Relaxation rate of a birth–death process with mate-limited reproduction

A count n = 0, 1, 2, … rises by one at rate b(n) = 3(n + 1) + 0.5n²/(n + 2) (stimulated and spontaneous emission + mate-limited reproduction) and falls by one at rate d(n) = 6n (decay). Bound the generator's gap Δ, with no cut-off on n.

Bounds are rounded outwards (lower ones down, upper ones up), and the constant B in Hardy's inequality is rounded up. Percentages come from the printed bounds.

For any observable f, the differences f(n+1) − f(n) decay under a tridiagonal matrix whose row n is −d(n), a(n) = b(n) + d(n+1), −b(n+1). Constants drop out, so its lowest level is Δ. A positive trial vector with successive ratios v(n) gives Chen's Barta-type bound Δ ≥ inf κ(n), κ = a(n) − d(n)/v(n−1) − b(n+1)v(n).
With v = 1, κ = (5n² + 25n + 34)/[2(n + 2)(n + 3)], and runs 17/6, 8/3, 2.6, 77/30, 107/42, 71/28, …. Its infimum is the limit n → ∞, so Δ ≥ 5/2.

From π(n+1)/π(n) = b(n)/d(n+1), the equilibrium π runs 0.487, 0.243, 0.125, 0.066, 0.035, 0.019, 0.011, 0.0059, 0.0033, …, with median 1. Hardy's inequality gives Δ ≥ 1/(4B), where B is the largest product of a tail's probability and the resistance Σ1/(πb) between it and the median. From the unrounded π, the largest on each side are 1/b(0) = 1/3 for n = 0 and 0.145 × 1.51 for n ≥ 3. So Δ ≥ 1/(4 × 0.334) ≥ 0.748.

To force κ ≥ x, take p(n) = b(n+1)v(n) from the pivots p(n) = a(n) − x − b(n)d(n)/p(n−1):
n | b | d | a | p at x = 2.64, rounded down | at 2.65, up
0 | 3 | 0 | 9 | 6.36 | 6.35
1 | 37/6 | 6 | 109/6 | 9.709 | 9.6899
2 | 9.5 | 12 | 27.5 | 13.118 | 13.086
3 | 12.9 | 18 | 36.9 | 16.559 | 16.506
4 | 49/3 | 24 | 139/3 | 20.02 | 19.935
5 | 277/14 | 30 | 781/14 | 23.496 | 23.361
6 | 23.25 | 36 | 65.25 | 26.986 | 26.772
7 | 481/18 | 42 | 1345/18 | 30.492 | 30.151
8 | 30.2 | 48 | 84.2 | 34.019 | 33.472
9 | 741/22 | 54 | 2061/22 | 37.577 | 36.694
10 | 223/6 | 60 | 619/6 | 41.181 | 39.744
11 | 1057/26 | 66 | 2929/26 | 44.858 | 42.493
12 | 309/7 | 72 | 855/7 | 48.65 | 44.698
13 | 1429/30 | 78 | 3949/30 | 52.623 | 45.862
14 | 51.125 | 84 | 141.125 | 56.876 | 44.836
15 | 1857/34 | 90 | 5121/34 | 61.551 | 38.333
16 | 523/9 | 96 | 1441/9 | 66.836 | 11.93
17 | 2341/38 | 102 | 6445/38 | 72.948 | −359.76
18 | 65.1 | 108 | 179.1 | 80.079 | –
19 | 2881/42 | 114 | 7921/42 | 88.303 | –
20 | 793/11 | 120 | 2179/11 | – | –
As p(19) ≥ (6/5)b(20), continue with v = 6/5. Then κ(20 + j) − 2.64 ≥ (15j³ + 913j² + 18280j + 120088)/[50(j + 22)(j + 23)] ≥ 0, so Δ ≥ 2.64. The pivot −359.76 shows that a finite block has a level at or below 2.65, so Δ ≤ 2.65.

The same two tests, with x optimized:
pivots kept | tail v | Δ ≥ | Δ ≤ | width over the best upper bound | seconds
4 | 51/50 | 2.621 | 3.95 | 50% | 0.06
9 | 51/50 | 2.6341 | 2.84 | 7.8% | 0.05
13 | 51/50 | 2.6404 | 2.684 | 1.6% | 0.06
17 | 51/50 | 2.64204 | 2.6503 | 0.31% | 0.06
21 | 51/50 | 2.64236 | 2.6438 | 0.054% | 0.06
26 | 51/50 | 2.64242 | 2.64257 | 0.0057% | 0.05
30 | 51/50 | 2.64242 | 2.64245 | 0.0011% | 0.05

So 2.64242 ≤ Δ ≤ 2.64245, a width of 0.0011% of the upper bound. Hardy reaches 28% of that bound, and v = 1 reaches 95%. The test function n has ⟨b⟩/Var n ≈ 6.63/2.51, about 1.00 times that bound (uncertified).